14 spin-polarized electrons on Haldane's sphere at 2l = 38 with gate-screened repulsion

N = 14 spin-polarized electrons share the 39 orbitals of one Landau level on a sphere, a finite shell with l = 19. That is one flux quantum below the value 2l = 3 N − 3 of Laughlin's ν = 1/3 state. With n_m the number of pairs of angular momentum 2l − m (m odd), and Haldane's pseudopotentials V_m as coefficients,
H = 0.1401 n₁ + 0.0439 n₃ + 0.0232 n₅ + 0.0151 n₇ + 0.011 n₉ + 0.0086 n₁₁ + 0.007 n₁₃ + 0.006 n₁₅ + 0.0052 n₁₇ + 0.0047 n₁₉ + 0.0042 n₂₁ + 0.0039 n₂₃ + 0.0037 n₂₅ + 0.0035 n₂₇ + 0.0033 n₂₉ + 0.0032 n₃₁ + 0.0031 n₃₃ + 0.0031 n₃₅ + 0.003 n₃₇.
These are the rounded values for 1/r − 1/√(r² + 4) (in units of e²/εℓ) in the n = 0 Landau level, with r the chord in magnetic lengths ℓ and radius √19. There is no neutralizing background. Bound the ground-state energy E.

Bounds are rounded outwards (lower ones down, upper ones up), and the certificate's constant down. Gaps come from the printed numbers.

The 19 numbers n_m ≥ 0 sum to 91. Spread evenly over the pair states they give 2.324, the mean energy of all 1.5×10¹⁰ states. The occupations 100000001111110000000000011111100000001 of the L_z orbitals give E ≤ 1.705. An unrestricted determinant (0.3 s) gives E ≤ 1.563. Gaps to the best upper bound are given as shares of the 0.761 gained below that mean.

Minimizing ⟨H⟩ over mean n_m, under conditions that every state obeys, bounds E from below. The rank-k density multipole has the square G_k = 14 + 2 Σ R_k(m) n_m ≥ 0, where the 6j symbol in R_k(m) = 39(−1)^m{19 19 38−m; 19 19 k} makes it a polynomial in x = (38 − m)(39 − m)/760 − 1: R₁ = x, R₂ = (2280 x² + 3 x − 760)/1517.
With G₁ alone, the minimum 0.707 has n₁₁ ≈ 44.25 and n₁₃ ≈ 46.75, where R₁ ≈ −0.005, −0.145 and G₁ = 0. Dually, with rounded multipliers, every V_m ≥ 0.0086 + 0.0115 R₁, and Σ R_k n_m ≥ −7, so E ≥ 91·0.0086 − 7·0.0115 ≥ 0.702.
With G₁ and G₂ alone, the minimum 0.953 has n₇ ≈ 31.47, n₉ ≈ 37.45 and n₃₇ ≈ 22.08, where R₂ ≈ −0.360, −0.469, 0.992 and G₁ = G₂ = 0. Dually, again with rounded multipliers, every V_m ≥ 0.0126 + 0.0191 R₁ + 0.0095 R₂, so E ≥ 91·0.0126 − 7·0.0286 ≥ 0.946.
With G₁, …, G₃ alone, the minimum 1.153 has n₅ ≈ 31.02, n₇ ≈ 17.08, n₂₁ ≈ 27.21 and n₂₃ ≈ 15.69, where R₃ ≈ −0.447, −0.391, 0.366, 0.228 and G₁ = G₂ = G₃ = 0.
With G₁, …, G₄ alone, the minimum 1.232 has n₃ ≈ 3.69, n₅ ≈ 35.46, n₁₇ ≈ 38.10, n₁₉ ≈ 4.68 and n₃₇ ≈ 9.06, where R₄ ≈ −0.435, −0.262, −0.094, −0.287, 0.974 and G₁ = G₂ = G₃ = G₄ = 0.
Each row gives the bound, and the multipole that its minimum violates most, both from unrounded n_m.
conditions | E ≥ | gap | worst multipole | time
G_k, k ≤ 1 | 0.707 | 112% | G₂ = −74 | <1 ms
G_k, k ≤ 2 | 0.953 | 80% | G₃ = −70 | 1 ms
G_k, k ≤ 3 | 1.153 | 54% | G₄ = −36 | 2 ms
G_k, k ≤ 4 | 1.232 | 43% | G₁₁ = −22 | 3 ms
G_k, k ≤ 5 | 1.259 | 40% | G₈ = −12 | 3 ms
G_k, k ≤ 6 | 1.259 | 40% | G₈ = −12 | 4 ms
G_k, k ≤ 8 | 1.260 | 40% | G₉ = −9.7 | 6 ms
G_k, k ≤ 10 | 1.260 | 40% | G₁₈ = −15 | 7 ms
G_k, k ≤ 12 | 1.260 | 40% | G₁₈ = −15 | 10 ms
G_k, k ≤ 16 | 1.260 | 40% | G₁₈ = −9.0 | 20 ms
G_k, k ≤ 20 | 1.263 | 39% | G₃₀ = −1.6 | 30 ms
G_k, k ≤ 28 | 1.263 | 39% | G₃₀ = −1.6 | 0.1 s
G_k, k ≤ 38 | 1.263 | 39% | all ≥ 0 | 0.2 s
Onsager's choice, subtracting the potential's own multipole expansion, gives −1.381 (gap 387%).

A rounded certificate for the full linear program subtracts
0.02063 G₁ + 0.01825 G₂ + 0.01141 G₃ + 0.00497 G₄ + 0.00122 G₅ + 0.00006 G₈ + 0.00001 G₉ + 0.00016 G₁₅ + 0.00036 G₁₆ + 0.00058 G₁₇ + 0.00063 G₁₈ + 0.00047 G₁₉ + 0.00015 G₂₀ + 0.00005 G₃₀
from H, leaving the constant −0.82530 and pair energies ≥ 0.02294. So E ≥ 91·0.02294 − 0.82530 ≥ 1.262. The best trial state's excess of 0.301 over that sits, by unrounded values, in n₁ (48%), G₃ (14%), G₂ (13%), G₄ (10%), G₁ (5%) and G₅ (3%), with the other 7% in smaller terms. The unrounded certificate, which isn't printed, proves the stronger 1.263.

For cubic O, O†O + OO† has no three-body part, so it constrains the n_m too. Its positivity for O = a†a†a† (T1: 53 blocks up to 7×7, 0.2 s) gives 1.265 (gap 39%). Adding O = a†a†a (T2: 57 blocks up to 19×19, 0.4 s) gives 1.321 (gap 32%). In all, 1.321 ≤ E ≤ 1.563, with the lower bound from the run with T2, whose own certificate isn't printed.

The mean n_m for m ≤ 19 at each optimum, and the structure factor from all the unrounded n_m (uncertified):
m | x | spread evenly | linear program | + T1, T2 | best trial
1 | 0.85 | 9.21 | 0 | 0.00 | 2.60
3 | 0.66 | 8.72 | 7.13 | 13.39 | 10.63
5 | 0.48 | 8.23 | 27.74 | 12.62 | 12.35
7 | 0.31 | 7.74 | 2.17 | 7.40 | 7.60
9 | 0.14 | 7.25 | 0 | 4.96 | 4.76
11 | −0.01 | 6.75 | 0 | 5.41 | 5.45
13 | −0.14 | 6.26 | 5.50 | 6.78 | 7.27
15 | −0.27 | 5.77 | 21.26 | 7.14 | 7.84
17 | −0.39 | 5.28 | 6.16 | 6.79 | 6.79
19 | −0.50 | 4.79 | 1.83 | 5.57 | 5.15
G_k/14 for k = 1, …, 12, linear program: 0, 0, 0, 0, 0, 2.46, 3.25, 0, 0, 0.60, 1.41, 0.72.
+ T1, T2: 0.00, 0.02, 0.07, 0.18, 0.50, 1.69, 1.66, 1.26, 1.08, 0.98, 0.88, 0.77.
Best trial: 0.05, 0.15, 0.27, 0.41, 0.54, 1.38, 1.61, 0.82, 0.87, 0.87, 0.87, 0.82.

Adding ⟨H⟩ ≤ 1.563 and extremizing each quantity proves that every ground state has ⟨n₁⟩ ≤ 3.76, 3.46 ≤ ⟨n₃⟩ ≤ 20.01, 2.36 ≤ ⟨G₇⟩ ≤ 43.06 and G₁ ≤ 9.21. As L(L + 1) = 380 G₁, its angular momentum is L ≤ 58, out of a possible 175.